Whole electrons as constraints: ClSC as the C–S bond stretches, (5e, 5o)

The model geometry is Cs, with these bond lengths in Å: C–S 1.56; S–Cl 2.35. Angle: Cl–S–C 114°. From there C–S is set to r = 1.56, 3.1, 3.9 and 5 Å, the pieces moving rigidly. At each point H is the Coulomb Hamiltonian of 5 electrons in the 5 active orbitals of a ²A′ CASSCF/cc-pVDZ solution, with 17 inner orbitals (14 a′, 3 a″) kept full. This finite model is defined by its integrals in double precision, and its lower bounds say nothing about the continuum.

The active orbitals are rotated to diagonalize their Löwdin population on one side of the bond, A (C), assigned to A if that exceeds ½, and made natural within each side. At 5 Å, A has orbital 1 of these (Cs labels), where outer means beyond the valence shells:
1 (a′): C 2p
2 (a″): π*(S–Cl); S 3p 86%, Cl 3p 14%
3 (a′): σ(S–Cl); Cl 3p 57%, S 3p 37%
4 (a′): σ*(S–Cl); S 3p 60%, Cl 3p 35%
5 (a″): outer

E(r) is H's lowest doublet eigenvalue, in millihartree (mEh) from −894.820 hartree, and the stretching energy is E(5 Å) − E(1.56 Å). Do the density-matrix lower bounds share out fractions of an electron, and what does it buy to forbid that?

Energy bounds are rounded outwards (lower ones down, upper ones up). The gaps and percentages that follow come from the printed numbers, and are rounded up where marked ≤.

⟨H⟩ is linear in the one- and two-electron density matrices (the moments), so its minimum under conditions that every state obeys is a lower bound, here certified in interval arithmetic. The minimizing moments are called the optimum. With annihilators a, occupations n = a†a and their total N, ⟨B†B⟩ ≥ 0 for any linear combination B of monomials aa (D), a†a† (Q) or a†a (G). For aaa (T1) or a†aa (T2), the three-electron terms cancel in ⟨B†B + BB†⟩ ≥ 0. With S_z = S = 1/2, the sum rules are ⟨X(N↑ − 3)⟩ = ⟨X(N↓ − 2)⟩ = ⟨XS₊⟩ = 0 for X = 1 or a†a.

A count K, meaning a sum of occupations with integer coefficients, has integer eigenvalues, so ⟨(K − j)(K − j − 1)⟩ ≥ 0 for every whole j. This cut is linear in the moments. It says that if ⟨K⟩ has the fractional part f, then K's variance is at least f(1 − f), where G only asks for 0.

Full CI gives a numerically exact trial state Ψ, and a stretching energy of 311.848 mEh. Each lower bound below is followed by its gap to the trial energy, as a share of that. N_A counts the active electrons on A, and is listed by its mean and variance (rounded and uncertified).
r | E ≤ | N_A in Ψ | E ≥ by DQG | its N_A | E ≥ by DQG+T1+T2 | its N_A
1.56 Å | 0.015 | 1.363, 0.453 | −2.91 (0.94%) | 1.373, 0.426 | −0.280 (0.095%) | 1.366, 0.448
3.1 Å | 216.357 | 1.000, 0.000 | 215.480 (0.28%) | 1.000, 0.000 | 216.356 (≤ 0.00033%) | 1.000, 0.000
3.9 Å | 272.960 | 1.000, 0.000 | 272.090 (0.28%) | 1.000, 0.000 | 272.959 (≤ 0.00033%) | 1.000, 0.000
5 Å | 311.863 | 1.000, 0.000 | 310.990 (0.28%) | 1.000, 0.000 | 311.862 (≤ 0.00033%) | 1.000, 0.000
At 5 Å neither optimum clearly breaks the cut for N_A, but other counts can still be too sharp. (A's number of orbitals is 1 at 5 Å but 2 at 1.56 Å, which shifts N_A between rows by itself.)

At 5 Å, Ψ has the leading weights |12200⟩ 0.953, |12020⟩ 0.039, |11111⟩ 0.0045, |10220⟩ 0.0024 (digits are occupations), and the mean occupations 1.00, 1.99, 1.92, 0.09, 0.01. The DQG optimum has 1.00, 1.99, 1.92, 0.09, 0.01. A search over coefficients 0 and ±1 now adds, at first one at a time, cuts that are violated by over 0.001 (n with no arrow counts both spins). Each line describes the optimum under the cuts above it, only the first few are shown, and a sum marked ≈ was taken before rounding. From DQG, each line's cut is the best of up to six tried.

From DQG, where E ≥ 310.990:
K = n₁↑ + n₂↓ + n₃↑ + n₄↑ + n₅↓ − n₃↓ − n₄↓ − n₅↑ has the mean 1.9933 and the variance 0.0056, below 0.9933×0.0067 = 0.0067 (in Ψ, 1.9939 and 0.0064). Imposing ⟨(K − 1)(K − 2)⟩ ≥ 0 gives E ≥ 311.000, with 1.1% of the gap closed.

The lower bounds after up to 7 such cuts each, with the share of each gap that the cut for N_A alone closes, and that all of them close (– if the search found none violated by over 0.001 at the start, or there was no gap):
r | DQG and cuts | N_A alone | all cuts | DQG+T1+T2 and cuts | N_A alone | all cuts
1.56 Å | −2.87 (0.93%) | – | 1.4% | −0.280 (0.095%) | – | –
3.1 Å | 215.480 (0.28%) | – | – | 216.356 (≤ 0.00033%) | – | –
3.9 Å | 272.090 (0.28%) | – | – | 272.959 (≤ 0.00033%) | – | –
5 Å | 311.000 (0.28%) | – | 1.1% | 311.862 (≤ 0.00033%) | – | –

At 5 Å, DQG with cuts (0.3 s, the whole search included) is still looser than DQG+T1+T2 without (0.8 s). In this orbital space the stretching energy is at least 310.990 − 0.015 = 310.975 mEh by DQG, and at least 311.862 − 0.015 = 311.847 by DQG+T1+T2.